Partition function of an Ising ferromagnet on a random graph

Spins σ = ±1 on sites a to h have H = −ΣJσσ′ over 15 bonds.
J = 1: ah, df, dh, eg, eh, fg, gh
J = 2: ag, bc, ch, ef
J = 3: ac, ad, bh, cg
Bound ln Z at kT = 4.

Bounds are rounded outwards (lower ones down, upper ones up), and the gaps between them come from the printed numbers.

As a trial state, keep only the tree ac, ad, bh, cg, ch, ef, eg. Correlations multiply along it, with t₁ = tanh(1/4) = 0.2449, t₂ = tanh(1/2) = 0.4621 and t₃ = tanh(3/4) = 0.6351, so the other bonds' J⟨σσ⟩ are: ag via c, 2t₃²; ah via c, t₂t₃; bc via h, 2t₂t₃; df via acge, t₁t₂t₃³; dh via ac, t₂t₃²; eh via gc, t₁t₂t₃; fg via e, t₁t₂; gh via c, t₂t₃. Gibbs–Bogoliubov adds (t₁t₂ + 4t₂t₃ + 2t₃² + t₁t₂t₃ + t₂t₃² + t₁t₂t₃³)/T to 8 ln 2 + 4 ln cosh(3/4) + 2 ln cosh(1/2) + ln cosh(1/4), so ln Z ≥ 7.444. Retuning the tree's correlations gives 8.005, with ch moving most, to 0.94.

If a random tree contains each bond with probability ρ, then H is the mean of tree models with couplings J/ρ, and convexity bounds ln Z from above. With the three trees
ac, ad, ag, ah, bc, eg, fg
ag, bh, cg, ch, df, dh, ef
ac, ad, bh, cg, ef, eh, gh
equally likely, ln Z ≤ 8 ln 2 + (8/3) ln cosh(9/8) + (11/3) ln cosh(3/4) + (2/3) ln cosh(3/2) ≤ 8.482. Weighting all spanning trees by Π|J| makes ρ = |J| times the effective resistance: it runs from about 0.23 on ah to about 0.71 on ad. The unrounded values give 8.515.

Any n sites can hold Σρ ≤ n − 1, and within that limit the best ρ evens out |J|/ρ. Taking the densest part each time, and then contracting it, gives the bonds among a, b, c, g, h, with Σ|J| = 17 for four tree bonds; then ad, dh, with Σ|J| = 4 for one tree bond; then df, ef, eg, eh, fg, with Σ|J| = 6 for two tree bonds. So ln Z ≤ 8 ln 2 + 4 ln cosh(17/16) + ln cosh(1) + 2 ln cosh(3/4) ≤ 8.425, whatever the signs.

Splitting Z by the relative signs of some spins merges them into one, which feels the sum of their fields. Each line bounds one branch's ln Z with its own best ρ, after any constant ΣJσσ′/T among the merged spins.
c = h: field 4a + 5b + d + e + 4g; 1/2 + 7 ln 2 + 3 ln cosh(5/4) + ln cosh(1) + 2 ln cosh(3/4) ≤ 8.2096
c = −h: field 2a − b − d − e + 2g; −1/2 + 7 ln 2 + 3 ln cosh(5/6) + 2 ln cosh(3/4) + ln cosh(1/4) ≤ 5.8391
c = h = f: field 4a + 5b + 2d + 3e + 5g; 1/2 + 6 ln 2 + 2 ln cosh(11/8) + 2 ln cosh(5/4) + ln cosh(1) ≤ 7.852
c = h = −f: field 4a + 5b − e + 3g; 1/2 + 6 ln 2 + ln cosh(5/4) + 2 ln cosh(9/8) + ln cosh(3/4) + ln cosh(1/2) ≤ 6.738
c = −h = f: field 2a − b + e + 3g; −1/2 + 6 ln 2 + 2 ln cosh(7/8) + ln cosh(3/4) + ln cosh(1/2) + ln cosh(1/4) ≤ 4.753
c = −h = −f: field 2a − b − 2d − 3e + g; −1/2 + 6 ln 2 + 4 ln cosh(7/8) + ln cosh(1/4) ≤ 5.059
c = h = f = g: field 6a + 5b + 2d + 4e; 7/4 + 5 ln 2 + ln cosh(3/2) + 2 ln cosh(5/4) + ln cosh(1) ≤ 7.7765
c = h = f = −g: field 2a + 5b + 2d + 2e; −3/4 + 5 ln 2 + ln cosh(5/4) + 2 ln cosh(7/8) + ln cosh(1/2) ≤ 4.1558
c = h = −f = g: field 6a + 5b; 5/4 + 5 ln 2 + ln cosh(3/2) + ln cosh(5/4) + ln cosh(3/4) ≤ 6.4652
c = h = −f = −g: field 2a + 5b − 2e; −1/4 + 5 ln 2 + ln cosh(5/4) + ln cosh(3/4) + 2 ln cosh(1/2) ≤ 4.3500
c = −h = f = g: field 4a − b + 2e; 1/4 + 5 ln 2 + ln cosh(1) + ln cosh(3/4) + ln cosh(1/2) + ln cosh(1/4) ≤ 4.5589
c = −h = f = −g: field −b; −5/4 + 5 ln 2 + ln cosh(3/4) + ln cosh(1/4) ≤ 2.5050
c = −h = −f = g: field 4a − b − 2d − 2e; −1/4 + 5 ln 2 + 2 ln cosh(9/8) + ln cosh(1/2) + ln cosh(1/4) ≤ 4.4309
c = −h = −f = −g: field −b − 2d − 4e; −3/4 + 5 ln 2 + ln cosh(1) + ln cosh(3/4) + ln cosh(1/2) + ln cosh(1/4) ≤ 3.5589
The table sums Z over these branches and those of further splits, giving each its own retuned tree for the lower bound. The spins are picked greedily for the upper bound, in an untimed search. Gaps are relative to ln Z − 8 ln 2, which by enumeration is 2.559.
spins merged | ln Z ≥ | ln Z ≤ | gap | time
ch | 8.033 | 8.299 | 10% | 0.06 s
chf | 8.087 | 8.213 | 4.9% | 0.09 s
chfg | 8.098 | 8.130 | 1.3% | 0.07 s
chfga | 8.103 | 8.104 | 0.039% | 0.02 s

Of eight rings of 3 bonds, none is frustrated; of 13 rings of 4 bonds, none is frustrated. Enumeration gives the levels −27 (×2), −19 (×6), −17 (×4), −13 (×4), … and ln Z = 8.104. Bethe's choice ρ = 1 gives 7.275, which the bounds already show to be too low. At other temperatures, without branching, ln Z is bounded as follows.
T | tree ≥ | exact | reweighted ≤
16 | 5.64 | 5.67 | 5.76
8 | 6.02 | 6.12 | 6.35
2 | 14.24 | 14.26 | 14.37
1 | 27.69 | 27.69 | 27.70